A Peierls distortion of the Hubbard model with exchange on the two-leg ladder at n = 1

Spin-½ electrons move on an infinite one-dimensional lattice with sites A, B, C and D in each cell. Each cell's bonds, with the far end's cell offset in brackets, are of two types:
  α (legs): A–C, B–D, C–A(1), D–B(1), with t = 1, J = 0.4
  β (rungs): A–B, C–D, with t = 2, J = 1.6
Each site has three bonds.

  H = Σ_bonds [−t T_ij + J S_i·S_j] + Σ_sites (U/2) q_i²,

with T_ij = Σ_σ (c†_iσ c_jσ + h.c.), q_i = n_i − 1 and S_i the spin at i. Here U = 3. There is n = 1 electron per site, and e is the ground-state energy per site. A static distortion multiplies t by 1 + u on A–C and D–B(1), and by 1 − u on B–D and C–A(1), at an elastic cost Ku² per site, with |u| ≤ 1. For which K does the minimum of Φ = e(u) + Ku² provably lie at u ≠ 0, and where?

Bounds on e, Φ and |u| are rounded outwards (lower ones down, upper ones up), and the limits on K down. Gaps come from the printed numbers.

Lower bounds come from Anderson's argument. In a symmetry-averaged state equivalent terms have equal means, so one cell of H has the same mean as any cluster operator h with the same total coefficient for each type of term. That mean is at least the lowest level of h over all particle numbers. All sites are equivalent. At u ≠ 0 only the symmetries that keep the distortion count, so some types split. The coefficients are optimized on the sites A0 B0 C0 D0, and then on A0 B0 C0 D0 A1 B1 C1 D1, there with T_ij and S_i·S_j allowed on further pairs, in 5 s a point. Sites are named by position, so B1 is site B of cell 1. Upper bounds are from matrix-product states of bond dimension up to 56. The gap between the two is given relative to the energy 1.8516 that the undistorted trial state gains over uncorrelated sites, filled at random so as to minimize just the on-site terms. These have energy 0.

At u = 0, with sites numbered from 1 as listed, the coefficients on four sites round to
  h = −4(T_13 + T_24)/2 − 4(T_12 + T_34)/2 + 1.6(S_1·S_3 + S_2·S_4)/2 + 3.2(S_1·S_2 + S_3·S_4)/2 + 6(q_1² + q_2² + q_3² + q_4²)/4.
With 0, 1, 2, … electrons the lowest levels are about 6.00, 0.50, −4.90, −6.04, −7.936, −6.04, −4.90, 0.50, 6.00. The proved minimum gives e ≥ −7.9358/4 ≥ −1.9840.

At u = 0.5, the coefficients on four sites round to
  h = −3 T_13 − T_24 − 4(T_12 + T_34)/2 + 0.8 S_1·S_3 + 0.8 S_2·S_4 + 3.2(S_1·S_2 + S_3·S_4)/2 + 8.74(q_1² + q_3²)/2 − 2.74(q_2² + q_4²)/2.
The levels are about 6.00, −1.86, −7.63, −7.61, −8.027, −7.61, −7.63, −1.86, 6.00. The proved minimum gives e ≥ −8.0274/4 ≥ −2.0069.

The table's other lower bounds, including all those on 8 sites, come from separate certificates that are not shown. Unless stated otherwise, what follows uses the better lower bound in each row.
u | lower bound, 4 sites | lower bound, 8 sites | upper bound | gap
0 | −1.9840 | −1.8579 | −1.8516 | 0.34%
0.1 | −1.9849 | −1.8607 | – | –
0.2 | −1.9876 | −1.8692 | −1.8647 | 0.24%
0.3 | −1.9921 | −1.8848 | −1.8809 | 0.21%
0.4 | −1.9985 | −1.9090 | −1.9038 | 0.28%
0.5 | −2.0069 | −1.9411 | −1.9331 | 0.43%
0.6 | −2.0608 | −1.9811 | −1.9689 | 0.66%
0.8 | −2.2450 | −2.0838 | −2.0594 | 1.3%
1 | −2.4723 | −2.2143 | – | –

The lattice distorts if some trial state has Φ below the lower bound at u = 0:
  u = 0.2: (−1.8579 + 1.8647)/0.2² proves it for K < 0.170
  u = 0.3: (−1.8579 + 1.8809)/0.3² proves it for K < 0.255
  u = 0.4: (−1.8579 + 1.9038)/0.4² proves it for K < 0.286
  u = 0.5: (−1.8579 + 1.9331)/0.5² proves it for K < 0.300
  u = 0.6: (−1.8579 + 1.9689)/0.6² proves it for K < 0.308
  u = 0.8: (−1.8579 + 2.0594)/0.8² proves it for K < 0.314
So u ≠ 0 for every K < 0.314. The bound from four sites would reach K < 0.117. If the trial energy at u = 0 were exact, the limit would be 0.327.

A symmetry reverses u, and e is concave in u since H is linear in it. So between grid points e lies above the chords of the lower bounds. At K = 0.25 the best trial state has Φ ≤ −2.0594 + 0.25 × 0.8² ≤ −1.8994.
range of u | slope of the chord | Φ is at least | verdict
0 to 0.1 | −0.028 | −1.8587 | excluded
0.1 to 0.2 | −0.085 | −1.8595 | excluded
0.2 to 0.3 | −0.156 | −1.8623 | excluded
0.3 to 0.4 | −0.242 | −1.8690 | excluded
0.4 to 0.5 | −0.321 | −1.8786 | excluded
0.5 to 0.6 | −0.4 | −1.8911 | excluded
0.6 to 0.8 | −0.5135 | −1.9238 | possible
0.8 to 1 | −0.6525 | −1.9643 | possible
Solving for the crossings, and rounding outwards, leaves 0.64 ≤ |u| ≤ 1.

At K = 0.17, u = 0.8 gives Φ ≤ −1.9506, which leaves 0.7 ≤ |u| ≤ 1. At K = 0.5, u = 0 gives Φ ≤ −1.8516, which leaves |u| ≤ 0.18. At K = 2, u = 0 gives Φ ≤ −1.8516, which leaves |u| ≤ 0.07.